Nucleation of superconductivity at a surface in a reversing magnetic field

The linearized Ginzburg–Landau operator H = −∂²/∂x² + (−i∂/∂y − A(x))² + V(x) acts in the continuum half-plane, with ∂ψ/∂x = 0 at x = 0. The field B = A′ is −2 for 0 < x < 1, 0 for 1 < x < 3 and 1 for x > 3, and A(0) = 0. V is −0.5 for 1 < x < 3, and otherwise 0. Enclose E, the bottom of the spectrum.

Bounds are rounded outwards (lower ones down, upper ones up), and the least values of G and the parabolas' minima are rounded down. Gaps come from the printed numbers.

Here A = −2x, −2 and x − 5 in turn. For ψ = e^(iky)f(x), the potential for f is (A − k)² + V, with lowest level E(k).

From above, take f = 5 + 4x − x² on 0 < x < 5, and 0 elsewhere.
x | ∫f² | ∫f′² | ∫Af² | ∫A²f²
0 to 1 | 226/5 | 28/3 | −259/5 | 2568/35
1 to 3 | 752/5 | 8/3 | −1504/5 | 3008/5
3 to 5 | 272/5 | 104/3 | −1168/15 | 4224/35
The best k is ⟨A⟩ ≈ −1.72187, with energy 0.1867 + 3.1826 − 2.9648 − 0.3008 (the last from V), so E ≤ 0.104.

At k = −1.8, for any continuous F, expanding ∫(f′ + Ff)² ≥ 0 bounds E(k) by the least of G = F′ − F² + (A + 1.8)² + V.
x | F | G | least
0 to 0.25 | −1.6x | 1.64 − 7.2x + 1.44x² | −0.070
0.25 to 0.5 | −0.29 − 0.44x | 2.7159 − 7.4552x + 3.8064x² | −0.061
0.5 to 0.75 | −0.55 + 0.08x | 3.0175 − 7.112x + 3.9936x² | −0.071
0.75 to 1 | −0.61 + 0.16x | 3.0279 − 7.0048x + 3.9744x² | −0.059
1 to 1.25 | −1.05 + 0.6x | −0.9625 + 1.26x − 0.36x² | −0.063
1.25 to 1.5 | −0.9 + 0.48x | −0.79 + 0.864x − 0.2304x² | −0.070
1.5 to 1.75 | −0.84 + 0.44x | −0.7256 + 0.7392x − 0.1936x² | −0.053
1.75 to 2 | −0.77 + 0.4x | −0.6529 + 0.616x − 0.16x² | −0.065
2 to 2.25 | −0.77 + 0.4x | −0.6529 + 0.616x − 0.16x² | −0.077
2.25 to 2.5 | −0.86 + 0.44x | −0.7596 + 0.7568x − 0.1936x² | −0.078
2.5 to 2.75 | −1.06 + 0.52x | −1.0636 + 1.1024x − 0.2704x² | −0.077
2.75 to 3 | −1.5 + 0.68x | −2.03 + 2.04x − 0.4624x² | −0.072
3 to 3.25 | −0.42 + 0.32x | 10.3836 − 6.1312x + 0.8976x² | −0.062
3.25 to 3.5 | −0.55 + 0.36x | 10.2975 − 6.004x + 0.8704x² | −0.057
above 3.5 | −1.74 + 0.7x | 7.9124 − 3.964x + 0.51x² | 0.209
The boundary term has the right sign, as F(0) = 0 ≥ 0, so E(−1.8) ≥ −0.078, against an uncertified estimate of 0.024.

Outside −4.5 ≤ k ≤ 2.5, |A − k| ≥ 2.5 for 0 ≤ x ≤ 3. Any zero of A − k then has 2.5 magnetic lengths of uniform field on each side. Cut out with Neumann ends, that oscillator starts above 0.98|B|, and the potential is higher everywhere else, so E(k) ≥ 0.98. In between, E(k) − k² is a minimum of functions linear in k, so it's concave and lies above its chords. Fine step potentials bound E(k) at each node:
k | E(k) ≥ | parabola below E back to the last node (rounded) | its minimum
−4.5 | 6.649 | – | –
−1.9 | 0.027 | k² + 3.8531k + 3.7378 | 0.026 at −1.93
−1.7 | 0.036 | k² + 3.6450k + 3.3425 | 0.020 at −1.82
−1 | 0.483 | k² + 3.3386k + 2.8216 | 0.035 at −1.67
−0.3 | 0.978 | k² + 2.0071k + 1.4901 | 0.483 at −1
0.7 | 0.999 | k² − 0.3790k + 0.7743 | 0.738 at 0.19
2.5 | 0.999 | k² − 3.2000k + 2.7490 | 0.189 at 1.60
The weakest stretch, −1.9 to −1.7, gives E ≥ 0.020.

Finite elements at k = −1.826 give E ≤ 0.023401. Adding nodes where the bound is weakest, with each E(k) bounded to five places:
nodes | weakest k | lower | gap/max abs(B) | seconds
2 | −0.60 | −8.6 | 4.3 | 0.5
4 | −1.87 | −0.28 | 0.15 | 0.8
7 | −1.82 | 0.0215 | 9.5e-4 | 1
9 | −1.83 | 0.023351 | 2.5e-5 | 2
With 9 nodes, the parabolas stay above the unrounded upper bound outside [−1.84, −1.7], so any minimizing k lies there.

At k = −1.826, ⟨x⟩ ≈ 2.02, ⟨(A − k)²⟩ ≈ 0.148 and E″ ≈ 1.6, and the regions hold 0.1355, 0.7196 and 0.1449 of the state (uncertified). The band dips at least 0.976 below the bulk Landau level 1.